A semiclassical series with a proved remainder for a deep well in two dimensions

(a) A particle in two dimensions has H = −∇² + V with V = g²F² and F = r⁵ + 8r³ + 16r (ħ²/2m = 1). E₀ is its lowest energy with angular momentum ℓ = 1. Enclose E₀ for every g > 0.
(b) As in (a), with ℓ = 2.
(c) As in (a), with ℓ = 3.

Bounds are rounded outwards (lower ones down, upper ones up). Percentage gaps come from the rounded numbers as printed.

(a) Writing ψ = re^(iθ)f(r) makes f a radial function in 4 dimensions, with ∇²f = f″ + 3f′/r and weight r³.

If exp(−∫W) decays, E₀ lies between the extremes of the local energy U = V + div W − W², where div W = W′ + 3W/r. With W = gF + W₁, U = g(div F − 2FW₁) + A, where A = div W₁ − W₁². F grows while the corrections stay bounded, so the decay is assured.

Here div F = 8r⁴ + 48r² + 64, which is 64 where F = 0. W₁ = 4r(r² + 6)/(r² + 4)² makes the bracket equal to that everywhere, and A = −8(r² + 8)(r⁴ − 24)/(r² + 4)⁴. Now
  (r² + 4)⁴(A + 1/3) = r⁸/3 − 8r⁶/3 − 32r⁴ + 832r²/3 + 4864/3 = (r² − 12)²(r⁴/3 + 308r²/81 + 304/27) + 124r⁶/81 ≥ 0
  (r² + 4)⁴(6 − A) = 6r⁸ + 104r⁶ + 640r⁴ + 1344r² ≥ 0
so 64g − 1/3 ≤ E₀ ≤ 64g + 6.

At three couplings, the last bounds on E₀ and their gap as a share of the energy itself are
g | lower | upper | numerical (uncertified) | gap
1/4 | 15.6 | 22.0 | 20.6 | 31%
1 | 63.6 | 70.0 | 69.5 | 9.2%
4 | 255.6 | 262.0 | 261.8 | 2.4%

(b) Writing ψ = r²e^(2iθ)f(r) makes f a radial function in 6 dimensions, with ∇²f = f″ + 5f′/r and weight r⁵.

If exp(−∫W) decays, E₀ lies between the extremes of the local energy U = V + div W − W², where div W = W′ + 5W/r.

Here div F = 10r⁴ + 64r² + 96, which is 96 where F = 0. W₁ = r(5r² + 32)/(r² + 4)² makes the bracket equal to that everywhere, and A = −(5r⁶ + 16r⁴ − 640r² − 3072)/(r² + 4)⁴. Now
  (r² + 4)⁴(A + 1/2) = r⁸/2 + 3r⁶ + 32r⁴ + 768r² + 3200 ≥ 0
  (r² + 4)⁴(12 − A) = 12r⁸ + 197r⁶ + 1168r⁴ + 2432r² ≥ 0
so 96g − 1/2 ≤ E₀ ≤ 96g + 12.

At three couplings, the last bounds on E₀ and their gap as a share of the energy itself are
g | lower | upper | numerical (uncertified) | gap
1/4 | 23.5 | 36.0 | 32.7 | 38%
1 | 95.5 | 108.0 | 106.7 | 12%
4 | 383.5 | 396.0 | 395.6 | 3.2%

(c) Writing ψ = r³e^(3iθ)f(r) makes f a radial function in 8 dimensions, with ∇²f = f″ + 7f′/r and weight r⁷.

If exp(−∫W) decays, E₀ lies between the extremes of the local energy U = V + div W − W², where div W = W′ + 7W/r.

Here div F = 12r⁴ + 80r² + 128, which is 128 where F = 0. W₁ = 2r(3r² + 20)/(r² + 4)² makes the bracket equal to that everywhere, and A = 64(r⁴ + 20r² + 80)/(r² + 4)⁴. Now
  (r² + 4)⁴A = 64r⁴ + 1280r² + 5120 ≥ 0
  (r² + 4)⁴(20 − A) = 20r⁸ + 320r⁶ + 1856r⁴ + 3840r² ≥ 0
so 128g ≤ E₀ ≤ 128g + 20.

At three couplings, the last bounds on E₀ and their gap as a share of the energy itself are
g | lower | upper | numerical (uncertified) | gap
1/4 | 32.0 | 52.0 | 45.9 | 44%
1 | 128.0 | 148.0 | 145.4 | 14%
4 | 512.0 | 532.0 | 531.2 | 3.8%